Is there a gap in a qubit chain with the move 001 ↔ 100?

Each site of an infinite chain has the states |0⟩, |1⟩, and H = Σhᵢ, where hᵢ acts on 3 consecutive sites as P₁ + P₂, with orthogonal projectors on
P₁: 3|001⟩ − |100⟩
P₂: |110⟩
Bound Δ, the infimum of the positive spectrum over all finite defects and domain walls between zero-energy states.

All bounds are rounded outwards (lower ones down, upper ones up). The percentage width comes from the printed bounds, as does the percentage after “at least”, which is rounded down.

The moves conserve the count N(1). Up to period 3, the repeating patterns on which no term acts are 0, 1 and 01.

Upper bounds. H maps a finite defect in such patterns only to other shapes and positions of it, and any positive level among these is at least Δ (z is the Bloch phase per step, tried at ±1). A search of hundreds of defects for low levels gave these examples:
- …111 00 111… only hops, in steps of 1. On it 10H = 20 − 3z − 3z⁻¹. At z = 1 this is 7/5.
- …000 1 000… only hops, in steps of 2. On it 10H = 10 − 3z − 3z⁻¹. At z = 1 this is 2/5.

On 4 sites, h₁+h₂ splits the strings on which it acts into connected classes:
0001 0100 (and 1 more with this spectrum): [[9,−3], [−3,1]]/10, eigenvalues 0, 1
0011 1001 1100: [[9,−3,0], [−3,10,−3], [0,−3,11]]/10, characteristic polynomial (x − 1)(100x² − 200x + 81), eigenvalues (10 − √19)/10, 1, (10 + √19)/10
0110 (and 2 more with this spectrum): 1

On 5 sites, h₁+h₂+h₃ has these classes:
00001 00100 10000 (and 1 more with this spectrum): [[9,−3,0], [−3,10,−3], [0,−3,1]]/10, eigenvalues 0, 7/10, 13/10
00010 01000: [[9,−3], [−3,1]]/10, eigenvalues 0, 1
00011 01001 01100: [[9,−3,0], [−3,10,−3], [0,−3,11]]/10, characteristic polynomial (x − 1)(100x² − 200x + 81), eigenvalues (10 − √19)/10, 1, (10 + √19)/10
00110 10010 11000: [[19,−3,0], [−3,10,−3], [0,−3,11]]/10, eigenvalues 7/10, 13/10, 2
00111 10011 11001 11100: [[9,−3,0,0], [−3,10,−3,0], [0,−3,20,−3], [0,0,−3,11]]/10, characteristic polynomial (x − 1)(50x³ − 200x² + 236x − 81), eigenvalues 0.612, 1, 1.22, 2.17
01101 (and 6 more with this spectrum): 1

A short certificate, checked exactly, is M = 0.47{h₁,h₂} + 0.53{h₂,h₃} + {h₁,h₃} + ΣᵢΣ_P aᵢ(P) Pᵢ ≥ 0, where h = ΣP:
projector | a₁, a₂, a₃ | 1 − Σa
P₁ | 0.3, 0.11, 0.31 | 0.28
P₂ | 0.28, 0.4, 0.04 | 0.28
The anticommutators have total weight 1 at each distance up to 2, as in H², and farther terms commute and have products ≥ 0. So the translates of M add up to at most H² − 0.28H, and Δ ≥ 0.28. On each class of connected states on which a term acts, M is
00001 00100 10000 (and 1 more with this spectrum): [[279,−363,90], [−363,481,−120], [90,−120,30]]/1000, eigenvalues 0, 0.00347, 0.787
00010 01000: [[99,−33], [−33,11]]/1000, eigenvalues 0, 11/100
00011 01001 01100: [[990,−1761,477], [−1761,3854,−2679], [477,−2679,5370]]/10000, eigenvalues 0.00185, 0.248, 0.772
00110 10010 11000: [[21100,−5169,423], [−5169,2136,−1881], [423,−1881,3850]]/10000, eigenvalues 0.00372, 0.459, 2.25
00111 10011 11001 11100: [[2700,−2169,423,0], [−2169,2136,−3312,477], [423,−3312,25594,−5679], [0,477,−5679,5370]]/10000, eigenvalues 0.00240, 0.374, 0.451, 2.75
01101 (and 1 more with this spectrum): 2/5
01110 (and 2 more with this spectrum): 1/25
11010 (and 1 more with this spectrum): 7/25

Lower bounds. Let εₘ be the least nonzero level of m consecutive terms with open ends. Terms more than 2 apart commute, so their products are ≥ 0, and ‖h‖ ≤ 1. Squaring the block and adding its translates, as Knabe did, then gives Δ ≥ (mεₘ − 2²)/(m − 2). Gosset and Mozgunov's weights j(m + 1 − j) on the terms give (275/252)(ε₉ − 123/275) at m = 9. More flexibly, a semidefinite program makes Σᵢⱼhᵢhⱼ/(m − |i − j|) − γΣhᵢ/m + Y⊗1 − 1⊗Y ≥ 0 on the block, where Y acts on the excited states of m − 1 terms, within each class of strings that they connect. Over all translates Y cancels and only distant products are missing, so H² ≥ γH and Δ ≥ γ.
m | largest matrix | εₘ ≥ | in the class of | Knabe | Gosset–Mozgunov | unknowns in Y | γ | seconds
3 | 4 | 0.5641 | 00011 | none | none | 11 | 0.399999 | 0.03
4 | 6 | 0.5070 | 001011 | none | none | – | not run | 0.01
5 | 10 | 0.5070 | 0001011 | none | none | – | not run | 0.02
6 | 15 | 0.4754 | 00101011 | none | none | – | not run | 0.03
7 | 21 | 0.4754 | 000101011 | none | none | – | not run | 0.05
8 | 35 | 0.4560 | 0010101011 | none | none | – | not run | 0.09
9 | 56 | 0.4560 | 00010101011 | 0.0148 | 1/105 | – | not run | 0.2

What mattered at m = 3. Each version of that inequality is limited by a worst block state (uncertified), whose products at distance 0, 1, … add up to about the best γ, in units of its energy. With Y = 0 it has 50, ≈0, 50% of its energy on successive terms (averaged over degenerate states), whereas Y forces equal shares.
version | % of its energy in the leading parts of h | products by distance | γ
Y = 0 | P₁: 100 | 1.0000, ≈0, −0.9000 | 0.0999
full | P₁: 100 | 1.000, ≈0, −0.600 | 0.399999

So 0.399999 ≤ Δ ≤ 2/5, a width of under 0.001% of the upper bound. The level ε₉ exceeds Δ by at least 14%.